Handy–Bessis bounds for the potential x⁴ − 0.25x on x > 0

A particle is held in x > 0 by a hard wall, where ψ = 0. It has H = p² + V, with V = x⁴ − 0.25x and ħ = 2m = 1. Bound the lowest level, E₀.

Bounds, including derived ones, are rounded outwards (lower ones down, upper ones up). Widths come from the printed numbers.

The lowest state has no node, so μₜ = ∫xᵗψ dx are the moments of a positive measure. For a test function h, (H − E)h = R with
  R = −h″ + (x⁴ − 0.25x − E)h.
At E = E₀, ∫Rψ dx = −σh(0), where σ = |ψ′| at x = 0. Taking h = xᵗ gives
  μₜ₊₄ − 0.25μₜ₊₁ − Eμₜ − t(t − 1)μₜ₋₂ + σδₜ₀ = 0
With μ₀ = 1, in terms of E, μ₁, μ₂, μ₃ and μ₄,
  σ = E + 0.25μ₁ − μ₄
  μ₅ = Eμ₁ + 0.25μ₂
  μ₆ = 2 + Eμ₂ + 0.25μ₃
  μ₇ = 6μ₁ + Eμ₃ + 0.25μ₄

Their Hankel matrix must be positive, also when weighted by x. For instance,
  μ₃μ₅ − μ₄² = Eμ₁μ₃ + 0.25μ₂μ₃ − μ₄² ≥ 0
  μ₄μ₆ − μ₅² = (32μ₄ − 16E²μ₁² − 8Eμ₁μ₂ − μ₂² + 16Eμ₂μ₄ + 4μ₃μ₄)/16 ≥ 0
Where that fails, some h has R > 0 and is not negative at a wall, which the integral above forbids at E₀. At E = 2.7,
  h = x⁴ − 12x² + 17x + 0.03
  h″ = 12x² − 24
  R = x⁸ − 12x⁶ + 16.75x⁵ − 2.67x⁴ + 3x³ + 16.15x² − 45.9075x + 23.919
R is positive for x > 0, with minimum 0.053 at x ≈ 0.918. As h > 0 too, the local energy E + R/h exceeds E, and E₀ > 2.7 (Barta).
At E = 3.9,
  h = x⁶ − 25x⁴ + 63x³ − 26x² − 32.2x + 0.1
  h″ = 30x⁴ − 300x² + 378x − 52
  R = x¹⁰ − 25x⁸ + 62.75x⁷ − 29.9x⁶ − 25.95x⁵ + 51.85x⁴ − 239.2x³ + 409.45x² − 252.445x + 51.61
R is positive for x > 0, with minimum 0.14 at x ≈ 0.527. Here h(0) = 0.1, and h changes sign at x ≈ 0.00310 and 2.03. Kept only where h < 0, so that hR < 0, the test function is a trial state of energy below E, so E₀ < 3.9.
The table has the best bounds found as more moments are used, each with an exactly checked h. Diagonalization guides the search for E. The interval's width is relative to the first excitation energy, E₁ − E₀ ≈ 7.79.

moments up to | matrix size | E₀ | width | seconds
x⁴ | 3 | ≥ −0.1 | — | 0.03
x⁶ | 4 | ≥ −0.1 | — | 0.04
x⁸ | 5 | ≥ 2.9 | — | 0.05
x¹⁰ | 6 | [3.08, 3.83] | 0.096 | 0.06
x¹² | 7 | [3.530, 3.70] | 0.022 | 0.07
x¹⁴ | 8 | [3.555, 3.589] | 0.0044 | 0.08
x¹⁶ | 9 | [3.5758, 3.5821] | 8.1×10⁻⁴ | 0.1
x²⁰ | 11 | [3.57787, 3.57808] | 2.7×10⁻⁵ | 0.2
x²⁴ | 13 | [3.5779541, 3.5779602] | 7.8×10⁻⁷ | 0.2
x²⁸ | 15 | [3.57795678, 3.57795698] | 2.6×10⁻⁸ | 0.3

With moments up to x¹⁰: without the matrix weighted by x, only E₀ ≥ 0.8 is found. Any positive factor may multiply both the measure and the test function, which changes the recursion. With moments up to x¹⁰, and factors scaled to the diagonalized state's size:

factor | E₀ | width
exp(−0.7x) | [3.23, 3.79] | 0.072
exp(−2x) | [3.44, 4.4] | 0.12
exp(−4x) | [3.0, 3.89] | 0.11
exp(−0.3x²) | [3.44, 3.69] | 0.032
exp(−x²) | [3.50, 3.594] | 0.012
exp(−2x²) | [−4.1, 4.4] | 1.1

With the factor exp(−x²),
  R = −h″ + 4xh′ + (x⁴ − 4x² − 0.25x + 2 − E)h
  μₜ₊₄ − 4μₜ₊₂ − 0.25μₜ₊₁ + [2(2t + 1) − E]μₜ − t(t − 1)μₜ₋₂ + σδₜ₀ = 0
At E = 3.47,
  h = x⁶ − 7x⁵ + 7x⁴ + 20x³ − 2x² + 52.4x + 0.1
  h′ = 6x⁵ − 35x⁴ + 28x³ + 60x² − 4x + 52.4
  h″ = 30x⁴ − 140x³ + 84x² + 120x − 4
  R = x¹⁰ − 7x⁹ + 3x⁸ + 47.75x⁷ − 5.72x⁶ − 159.06x⁵ + 74.81x⁴ + 141.5x³ − 110.56x² + 12.547x + 3.853
R is positive for x > 0, with minimum 0.16 at x ≈ 0.501. Also h > 0, so E₀ > 3.47.
At E = 3.6,
  h = x⁶ − x⁴ − 8.3x³ − 0.5x² − 23.8x + 0.004
  h′ = 6x⁵ − 4x³ − 24.9x² − x − 23.8
  h″ = 30x⁴ − 12x² − 49.8x − 1
  R = x¹⁰ − 5x⁸ − 8.55x⁷ + 25.9x⁶ + 9.65x⁵ − 40.321x⁴ + 9.005x³ + 14.734x² − 7.321x + 0.9936
R is positive for x > 0, with minimum 0.018 at x ≈ 0.909. Here h(0) = 0.004, and h changes sign at x ≈ 1.68×10⁻⁴ and 2.46, so E₀ < 3.6.

moments up to | E₀ with this factor | width | seconds
x⁴ | ≥ −2.4 | — | 0.02
x⁶ | ≥ 1.6 | — | 0.03
x⁸ | [3.34, 3.97] | 0.081 | 0.04
x¹⁰ | [3.50, 3.594] | 0.012 | 0.05
x¹² | [3.5765, 3.589] | 0.0016 | 0.06
x¹⁴ | [3.5769, 3.57842] | 2.0×10⁻⁴ | 0.06
x¹⁶ | [3.57784, 3.57802] | 2.3×10⁻⁵ | 0.08
x²⁰ | [3.5779543, 3.57795719] | 3.7×10⁻⁷ | 0.2
x²⁴ | [3.57795687, 3.57795692] | 6.4×10⁻⁹ | 0.2

Let E* be the lowest level for V = x⁴ − 0.125x. With test functions exp(−x²) h,
  R = −h″ + 4xh′ + (x⁴ − 4x² − 0.125x + 2 − E)h
  μₜ₊₄ − 4μₜ₊₂ − 0.125μₜ₊₁ + [2(2t + 1) − E]μₜ − t(t − 1)μₜ₋₂ + σδₜ₀ = 0
  σ = −2 + E + 0.125μ₁ + 4μ₂ − μ₄
  μ₅ = −6μ₁ + Eμ₁ + 0.125μ₂ + 4μ₃
  μ₆ = 2 − 10μ₂ + Eμ₂ + 0.125μ₃ + 4μ₄
At E = 3.4,
  h = x⁴ + 1000x³ − 30x² + 2400x + 6
  h′ = 4x³ + 3000x² − 60x + 2400
  h″ = 12x² + 6000x − 60
  R = x⁸ + 1000x⁷ − 34x⁶ − 1600.125x⁵ + 15.6x⁴ + 1003.75x³ − 534x² + 239.25x + 51.6
R is positive for x > 0. Also h > 0, so E* > 3.4.
At E = 4.2,
  h = x⁴ − 2.2x³ − 0.3x² − 3x + 0.01
  h′ = 4x³ − 6.6x² − 0.6x − 3
  h″ = 12x² − 13.2x − 0.6
  R = x⁸ − 2.2x⁷ − 4.3x⁶ + 5.675x⁵ + 15.285x⁴ − 9.5225x³ − 13.405x² + 7.79875x + 0.578
R is positive for x > 0, with minimum 0.061 at x ≈ 0.795. Here h(0) = 0.01, and h changes sign at x ≈ 0.00333 and 2.72, so E* < 4.2.
Moments up to x²⁴ put E* in [3.68905652, 3.68905657], and E* − E₀ in [0.1110996, 0.1110997].